Relaxation rate of a facilitated spin chain

In equilibrium the sites of an infinite chain independently hold 0 or 1, with probabilities 1/3 and 2/3. Site i is redrawn at rate 1 if at least one of the sets {i − 1, i + 1}, {i − 1, i + 2}, {i − 1, i + 3} and {i + 1, i + 2, i + 3} holds only 1's, and is frozen otherwise. Bound the generator's gap Δ.

All bounds are rounded outwards (lower ones down, upper ones up). The percentage width comes from the printed bounds, as does the percentage after “at least”, which is rounded down.

Minus the generator is H = Σhᵢ, where hᵢ = g(1 − average over site i), and the rate g depends on the context, which is written with a dot for that site. A site with 111 on its right is always mobile, so that string can spread to free any site, and only constants are invariant.

On 2 free sites (in parentheses) between fixed ones, the nonzero blocks of H are
0(00,01,10,11)111 (and 5 more with this spectrum): [[2,−2,0,0], [−1,3,0,−2], [0,0,2,−2], [0,−1,−1,2]]/3, characteristic polynomial x(x − 1)(3x² − 6x + 2), eigenvalues 0, (3 − √3)/3, 1, (3 + √3)/3
0(01,10,11)110 (and 1 more with this spectrum): [[2,0,−2], [0,2,−2], [−1,−1,2]]/3, eigenvalues 0, 2/3, 4/3
0(10,11)001 (and 5 more with this spectrum): [[2,−2], [−1,1]]/3, eigenvalues 0, 1
1(00,01,10,11)111: [[4,−2,−2,0], [−1,3,0,−2], [−1,0,3,−2], [0,−1,−1,2]]/3, eigenvalues 0, 1 (×2), 2

On 3 free sites, the slowest blocks of H are
0(000,001,010,011,100,101,110,111)111: [[2,−2,0,0,0,0,0,0], [−1,3,0,−2,0,0,0,0], [0,0,2,−2,0,0,0,0], [0,−1,−1,4,0,0,0,−2], [0,0,0,0,4,−2,−2,0], [0,0,0,0,−1,3,0,−2], [0,0,0,0,−1,0,3,−2], [0,0,0,−1,0,−1,−1,3]]/3, characteristic polynomial x(x − 1)²(9x² − 21x + 8)(9x³ − 33x² + 32x − 6), eigenvalues 0, 0.245, (7 − √17)/6, 1 (×2), 1.25, …
1(000,001,010,011,100,101,110,111)100 (and 1 more with this spectrum): [[2,0,0,0,−2,0,0,0], [0,2,0,0,0,−2,0,0], [0,0,4,−2,0,0,−2,0], [0,0,−1,3,0,0,0,−2], [−1,0,0,0,3,0,−2,0], [0,−1,0,0,0,3,0,−2], [0,0,−1,0,−1,0,4,−2], [0,0,0,−1,0,−1,−1,3]]/3, characteristic polynomial x(x − 1)²(3x² − 6x + 2)(9x³ − 36x² + 39x − 8), eigenvalues 0, 0.266, (3 − √3)/3, 1 (×2), 1.48, …

Upper bounds. A test function Σₓe^(ikx)uₓ gives Δ ≤ f/S, its Dirichlet form over its variance, per site. Below, [w] is 1 where the string w occurs and 0 elsewhere. For u = [000000] at k = 0, f sums probability × rate × |change|² over one direction of each move that contributes: 00000(1→0)111 16/19683 × 1/3 × 1. S is the Fourier sum of the covariances at all distances, and both come from unrounded values. The best few distinct bounds from each length of string, with k the best multiple of π/2 or π/3 for each u:
u | mean | covariance at distance 0, 1, … | k | S | f | Δ ≤
[0] | 1/3 | 2/9 | 0 | 2/9 | 40/243 | 20/27
[00] | 1/9 | 8/81, 2/81 | 0 | 4/27 | 16/243 | 4/9
[01] | 2/9 | 14/81, −4/81 | π | 22/81 | 136/729 | 68/99
[000] | 1/27 | 26/729, 8/729, 2/729 | 0 | 46/729 | 40/2187 | 20/69
[101] | 4/27 | 92/729, −16/729, 8/729 | π | 140/729 | 320/2187 | 16/21
[0000] | 1/81 | 80/6561, 26/6561, 8/6561, 2/6561 | 0 | 152/6561 | 16/6561 | 2/19
[00000] | 1/243 | 242/59049, 80/59049, 26/59049, 8/59049, … | 0 | 158/19683 | 16/19683 | 8/79
[000000] | 1/729 | 0.00137, 0.000455, 80/531441, 26/531441, … | 0 | 1444/531441 | 16/59049 | 36/361
Optimizing u on 2, 3, 7, 9 sites (2, 4, 64, 256 parameters, 0.3 s) gives Δ ≤ 4/9, 0.274, 0.0675, 0.0596 at k = 0.

Lower bounds. Let εₘ be the least nonzero level of m consecutive terms with the worst fixed boundary. Terms more than 3 apart commute, so their products are ≥ 0, and ‖h‖ ≤ 1. Squaring the block and adding its translates, as Knabe did, then gives Δ ≥ (mεₘ − 3²)/(m − 3), which no length below makes positive. More flexibly, a semidefinite program makes Σᵢⱼhᵢhⱼ/(m − |i − j|) − γΣhᵢ/m + Y⊗1 − 1⊗Y ≥ 0 on the block, where Y acts on the excited states of m − 1 terms, within each class of strings that they connect. Over all translates Y cancels and only distant products are missing, so H² ≥ γH and Δ ≥ γ.
m | largest matrix | εₘ ≥ | that boundary | unknowns in Y | γ | seconds
4 | 16 | 0.1532 | 0…111 | 274 | fails (≈ −0.13) | 0.1
5 | 32 | 0.1109 | 0…111 | 1291 | 0.00969 | 1
6 | 64 | 0.0895 | 0…111 | 5511 | 0.0313 | 43
7 | 128 | 0.0774 | 0…111 | – | not run | 0.1
8 | 256 | 0.0697 | 0…111 | – | not run | 0.5

What mattered at m = 5. Each version of that inequality is limited by a worst block state (uncertified), whose products at distance 0, 1, … add up to about the best γ, in units of its energy. With Y = 0 it has 51, 6, 9, 32, 2% of its energy on successive terms (averaged over degenerate states), whereas Y forces equal shares.
version | % of its energy in the leading contexts | products by distance | γ
Y = 0 | 0·111: 54, 1·110: 21, 1·010: 12, 1·111: 5, the rest: 8 | 1.000, −0.220, −0.220, −1.204, 0.002 | none
no products beyond distance 3 | 0·111: 61, 1·110: 9, 1·001: 8, 1·011: 7, the rest: 15 | 1.000, −0.577, 0.032, −0.528 | none
full | 0·111: 77, 1·001: 8, 1·111: 4, 1·011: 4, the rest: 7 | 1.0000, −0.5032, −0.0407, −0.4718, 0.0253 | 0.00969

So 0.0313 ≤ Δ ≤ 0.0596, a width of 47% of the upper bound. The level ε₈ exceeds Δ by at least 16%.